Two-sided bounds for a Dirac particle in the Yukawa potential

In the continuum in three dimensions (ħ = c = 1, unit mass), the radial Dirac equations are G′ + κG/r = (1 + E − V)F and F′ − κF/r = (1 − E + V)G, with V = −0.95e^(−0.2r)/r. The less singular solution is taken at r = 0. Bound the lowest level above −1 for κ = −1 (1s1/2), κ = −2 (2p3/2) and κ = 1 (2p1/2). Errors are relative to the binding energy 1 − E.

Bounds are rounded outwards (lower ones down, upper ones up). Errors come from the printed numbers.

Eliminating F shows that Q = ∫[(G′ + κG/r)²/(1 + E − V) + (1 − E + V)G²] dr vanishes on an eigenfunction. Its denominator is positive for E > −1, as V ≤ 0. Completing the square with any guess y(r) for −F/G gives Q ≥ ∫(1 + y²)(L − E)G² dr, where L = V + (1 − y² + y′ − 2κy/r)/(1 + y²). So E ≥ inf L. Since Q falls as E rises, any G with Q < 0 at a trial energy under 1 puts a level below it (Talman's minimax). Averages are taken in G². From a simple start, and with coefficients from convex optimization, each step adds the term that does best and can be rounded and proved in interval arithmetic, with near ties going to the shorter formula. A few of the others, picked by rank, are compared with it, using unrounded and uncertified optima. The tables give L at a few radii, the lower bound's error, and the time to round and prove it. Errors are measured from the middle of a validated node count's interval.

Take κ = −1 (1s1/2). As V ≥ −0.95/r, E ≥ √(1 − 0.95²) ≥ 0.312 (34%).
1. With y = 0.73, L = V + (0.4671 + 1.46/r)/1.5329 ≥ 0.304, tightest at r = ∞.
2. Adding 1/(2 + r) removes 86% of the error. That gain would be 98% as large with e^(−0.5r) and 10% with r/(0.02 + r). With y = 0.605 + 0.27/(2 + r), y′ + 2y/r = 1.21/r + 0.27(4 + r)/(r(2 + r)²) and L ≥ 0.462, tightest at r ≈ 0.28 and ∞.
3. Adding r e^(−0.5r) removes 96% of the error. That gain would be 99.9% as large with e^(−r) and 37% with 1/(0.2 + r). With y = 0.587 + 0.275/(2 + r) + 0.0511r e^(−0.5r), y′ + 2y/r = 1.174/r + 0.275(4 + r)/(r(2 + r)²) + 0.02555(6 − r)e^(−0.5r) and L ≥ 0.48624, tightest at r ≈ 0.16 and 1.1.
4. Adding r/√(1 + r²) removes 37% of the error. That gain would be 53% as large with r e^(−5r) and 14% with 1/(1 + r). With y = 0.604 + 0.24/(2 + r) + 0.062r e^(−0.5r) − 0.01634r/√(1 + r²), y′ + 2y/r = 1.208/r + 0.24(4 + r)/(r(2 + r)²) + 0.031(6 − r)e^(−0.5r) − 0.01634(3 + 2r²)/(1 + r²)^(3/2) and L ≥ 0.4866, tightest at r ≈ 0.26, 1.4 and ∞.
A node count gives 0.48720136 < E < 0.48720138.
step | L(0.04) | L(0.25) | L(0.7) | L(1.5) | L(3) | error | time
1 | 0.555 | 0.500 | 0.486 | 0.470 | 0.448 | 36% | 20 ms
2 | 0.576 | 0.463 | 0.477 | 0.501 | 0.519 | 4.9% | 90 ms
3 | 0.48908 | 0.48640 | 0.48650 | 0.48680 | 0.49654 | 0.19% | 0.2 s
4 | 0.48732 | 0.48662 | 0.48700 | 0.48664 | 0.49436 | 0.12% | 0.4 s
G = r e^(−1.5r) has ⟨V⟩ = −2565/2048 ≈ −1.25244 and ⟨1.5²/(1.616 − V)⟩ ≈ 0.86772, whose sum is below −0.384, so E ≤ 0.616 (25%). G = r^0.31 e^(−0.918r) has ⟨V⟩ ≈ −2.638538482 and ⟨(0.69/r + 0.918)²/(1.487209 − V)⟩ ≈ 2.125741997, whose sum is below −0.512791, so E ≤ 0.487209 (0.0015%). The Schrödinger equation gives about 0.7121, rest mass included, which these bounds exclude even without the node count.

Take κ = −2 (2p3/2). As V ≥ −0.95/r, E ≥ √(1 − (0.95/2)²) ≥ 0.879 (3610%).
1. With y = 0.017 + 2.54/(10 + r), y′ + 4y/r = 0.068/r + 2.54(40 + 3r)/(r(10 + r)²) and L ≥ 0.99596, tightest at r ≈ 4.0 and 23.
2. Adding r e^(−0.2r) removes 94% of the error. That gain would be 96% as large with r/√(25 + r²). With y = 0.015 + 2.39/(10 + r) + 0.005543r e^(−0.2r), y′ + 4y/r = 0.06/r + 2.39(40 + 3r)/(r(10 + r)²) + 0.0011086(25 − r)e^(−0.2r) and L ≥ 0.996696, tightest at r ≈ 2.6 and 9.9.
3. Adding r/(100 + r²) removes 82% of the error. That gain would be 97% as large with r/√(100 + r²). With y = 0.0196 + 2.335/(10 + r) + 0.006123r e^(−0.2r) − 0.05055r/(100 + r²), y′ + 4y/r = 0.0784/r + 2.335(40 + 3r)/(r(10 + r)²) + 0.0012246(25 − r)e^(−0.2r) − 0.05055(500 + 3r²)/(100 + r²)² and L ≥ 0.996732, tightest at r ≈ 2.2, 6.3 and 16.
A node count gives 0.99674001 < E < 0.99674002.
step | L(2) | L(3.9) | L(7.5) | L(14) | L(30) | error | time
1 | 1.00006 | 0.99597 | 0.99668 | 0.99638 | 0.99613 | 24% | 0.1 s
2 | 0.996739 | 0.996724 | 0.996710 | 0.996726 | 0.997098 | 1.4% | 0.2 s
3 | 0.9967329 | 0.9967377 | 0.9967333 | 0.9967338 | 0.996868 | 0.25% | 0.4 s
G = r² e^(−0.34r) has ⟨V⟩ ≈ −0.0575808 and ⟨0.34²/(1.9987 − V)⟩ ≈ 0.0562801, whose sum is below −0.0013, so E ≤ 0.9987 (60%). G = r^1.43 e^(−0.242r) has ⟨V⟩ ≈ −0.0597861 and ⟨(0.57/r + 0.242)²/(1.99715 − V)⟩ ≈ 0.0569340, whose sum is below −0.00285, so E ≤ 0.99715 (13%).

Take κ = 1 (2p1/2).
1. With y = −0.05 − 1.1e^(−r), y′ − 2y/r = 0.1/r + 1.1(2 + r)e^(−r)/r and L ≥ 0.9253, tightest at r ≈ 0.34 and 2.9.
2. Adding 1/(1 + r) removes 60% of the error. That gain would be 64% as large with r/(0.5 + r). With y = 0.166 − 0.45e^(−r) − 0.91/(1 + r), y′ − 2y/r = −0.332/r + 0.45(2 + r)e^(−r)/r + 0.91(2 + 3r)/(r(1 + r)²) and L ≥ 0.9458, tightest at r ≈ 0.46, 3.1 and ∞.
3. Adding r/(5 + r) removes 96% of the error. That gain would be 95% as large with 1/(10 + r). With y = 0.59 + 0.125e^(−r) − 2.0837/(1 + r) − 0.463r/(5 + r), y′ − 2y/r = −1.18/r − 0.125(2 + r)e^(−r)/r + 2.0837(2 + 3r)/(r(1 + r)²) + 0.463(5 + 2r)/(5 + r)² and L ≥ 0.95874, tightest at r ≈ 2.0 and 6.4.
A node count gives 0.959345 < E < 0.959346.
step | L(0.2) | L(1.1) | L(2.7) | L(5.3) | L(10) | error | time
1 | 0.9535 | 0.9687 | 0.9279 | 0.9581 | 0.9922 | 84% | 60 ms
2 | 0.9925 | 0.9599 | 0.9472 | 0.9550 | 0.9643 | 33% | 0.2 s
3 | 0.95905 | 0.95981 | 0.95891 | 0.95884 | 0.95903 | 1.5% | 0.3 s
G = r² e^(−0.58r) has ⟨V⟩ ≈ −0.145814 and ⟨(3/r − 0.58)²/(1.9865 − V)⟩ ≈ 0.132271, whose sum is below −0.0135, so E ≤ 0.9865 (67%). G = r^0.54 e^(−0.29r) has ⟨V⟩ ≈ −0.370483 and ⟨(1.54/r − 0.29)²/(1.9611 − V)⟩ ≈ 0.331577, whose sum is below −0.0389, so E ≤ 0.9611 (4.3%).

Without the node counts, the best bounds above put E(−2) − E(−1) between 0.5095 and 0.5106, and E(1) − E(−2) between −0.0385 and −0.0356, which fixes the sign of this spin–orbit splitting.